Two-orbital bosons with pair exchange on the breathing pyrochlore lattice at filling 1/2

Each site of the infinite breathing pyrochlore lattice (up and down tetrahedra share corners) holds any number of bosons a and b, with n = n_a + n_b. A site has 3 up bonds and 3 down bonds.
H = −Σ_up K_ij − 3 Σ_down K_ij + Σ u_i, with K_ij = a_i†a_j + b_i†b_j + h.c. and u = 22n(n − 1) − 2(a†² + b†²)(a² + b²).
Bound e, the lowest energy per site at mean density ⟨n⟩ = 1/2.

Bounds and percentage ranges are rounded outwards (lower ends down, upper ends up), and the tail's coefficients down. Gaps and other percentages come from the printed numbers.

Anderson's bound writes H as a sum of overlapping cluster Hamiltonians h, each at least its lowest level. Single bonds need no chemical potential here. Each h conserves N = Σ n, so small N can be diagonalized (levels at or near the minimum are rounded down, to certified floors). For the tail of large N, h is bounded by a sum of one-site floors, since ±K_ij ≤ n_i + n_j, and (a†² + b†²)(a² + b²) ≤ n² gives u ≥ −22n + 20n².
An up bond has h = −K₁₂ + (1/12)(u₁ + u₂). On |b, b⟩, |a, b⟩, |a, a⟩, |b², 0⟩, |ab, 0⟩, |a², 0⟩ (symmetrized) it is [0, 0, 0, −2, 0, 0; 0, 0, 0, 0, −2, 0; 0, 0, 0, 0, 0, −2; −2, 0, 0, 10/3, 0, −1/3; 0, −2, 0, 0, 11/3, 0; 0, 0, −2, −1/3, 0, 10/3]. For N = 0…2 the lowest levels are 0, −1.0001, −1.0001. For whole n the floor is (5/3)n² − (17/6)n ≥ 2n − 19/6 on each end, so h ≥ 2N − 19/3, which is at least −0.3334 from N = 3 on.
A down bond has 3 times the h of an up bond.
So e ≥ 3/2 × (−1.0001) + 3/2 × (−3.0003) ≥ −6.001.

For the star of bonds around a site, let h be 0.53u + 2.14n at the centre, plus the mean of 0.12u + 0.43n − 1.5K over its 3 up neighbours, plus the mean of 0.35u + 1.63n − 4.5K over its 3 down neighbours. For N = 0…6 the lowest levels are 0, −1.542, −2.148, −2.3482, −2.346, −2.119, −1.586, and none is below −0.532 from there to N = 11. For whole n the floor is 10.6n² − 15.52n ≥ 3n − 7.92 on the centre, 0.8n² − (371/300)n ≥ 3n − 5.51 on each of 3 tips and (7/3)n² − 3.5234n ≥ 3n − 4.1901 on each of 3 tips, so h ≥ 3N − 37.0203, which is at least −1.0203 from N = 12 on. The stars add up to H with u replaced by u + 4.2n, so e ≥ −2.1 − 2.3482 ≥ −4.449.

Trial states bound e from above. The best Gutzwiller product of one-site states that was found has probabilities P(0), P(1), … ≈ 0.520, 0.460, 0.020, <0.001, … with a condensate amplitude of 0.63. From its unrounded amplitudes, on-site energy 0.7924 and hopping −4.7073 give e ≤ −3.914. Products of clusters of 2 sites, holding 1/3 of the down bonds, give −3.960. Those of 3 sites, holding 1/6 of the up bonds and 1/2 of the down bonds, give −4.001.

In the table, a cluster's bonds first have equal weights within a class, each with its share of its ends. Then each u, n and bond gets its own weight. The chemical potential is optimized for every entry. Sectors up to the listed N are certified one by one, on symmetric states, which hold the lowest level by Perron–Frobenius. A star's rim is the bonds among its tips. A 4-clique is four mutually bonded sites. Gaps from the reweighted bounds to −4.001 are relative to T = 4.75, the size of the hopping energy in the cluster product.
clusters | sites | N ≤ | states in the largest sector | e ≥ (equal) | e ≥ (reweighted) | gap | seconds
bonds | 2, 2 | 18 | 670 | −6.001 | −6.001 | 42% | 0.5
pairs of adjacent bonds of one class | 3, 3 | 5 | 136 | −4.969 | −4.968 | 20% | 0.1
triangles | 3, 3 | 5 | 52 | −4.899 | −4.899 | 19% | 0.06
4-cliques | 4, 4 | 6 | 127 | −4.866 | −4.866 | 18% | 0.1
stars | 7 | 12 | 262078 | −4.454 | −4.448 | 9.4% | 380
stars with their rims | 7 | 12 | 262078 | −4.527 | −4.435 | 9.1% | 390

Once averaged over the lattice's symmetries, a state has the same ⟨n⟩, ⟨u⟩ and ⟨K⟩ throughout each class, and reweighting exploits that. The optimum of the equally weighted stars with their rims has these uncertified averages:
part | averages | its best share of the class's u or K
α: 1 site of degree 6 | ⟨n⟩ = 0.49, ⟨u⟩ = 0.605 | 0.44
β: 3 sites of degree 3 | ⟨n⟩ = 0.49, ⟨u⟩ = 0.544 | 0.11
γ: 3 sites of degree 3 | ⟨n⟩ = 0.51, ⟨u⟩ = 0.609 | 0.45
3 up bonds α–β | ⟨K⟩ = 0.69 | 1.00
3 down bonds α–γ | ⟨K⟩ = 0.86 | 0.77
3 up bonds β–β | ⟨K⟩ = 0.86 | <0.01
3 down bonds γ–γ | ⟨K⟩ = 0.90 | 0.23
After reweighting, ⟨u⟩ = 0.638 on sites, ⟨K⟩ = 0.79 to 0.84 on up bonds and ⟨K⟩ = 0.86 on down bonds. Leaving the weights of n, of u or of the bonds unoptimized gives −4.464, −4.474 or −4.525. With all weights free, also making equivalent sites agree on every P(n) up to n = 4 adds nothing visible. At the reweighted optimum (−4.435) the 7-site cluster has N = 3 and 4 with weights 0.50 and 0.50, and P(n) ≈ 0.517, 0.467, 0.016, <0.001, … on a site of degree 6, against 0.519, 0.463, 0.018, <0.001, … in the cluster product. Thus −4.435 ≤ e ≤ −4.001, and the Gutzwiller bound is too high by 1.8% to 11% of T.

With the hopping scaled by s, using reweighted 4-cliques:
s | e ≥ | Gutzwiller e ≤
1/4 | −1.075 | −0.808
1/2 | −2.267 | −1.736
3/4 | −3.539 | −2.778
5/4 | −6.232 | −5.125
3/2 | −7.625 | −6.390
2 | −10.466 | −9.036
As e is concave in s, the true hopping energy at s = 1 is at least (−10.466 + 4.001)/1 = −6.465 and at most (−4.001 + 1.075)/0.75 < −3.901.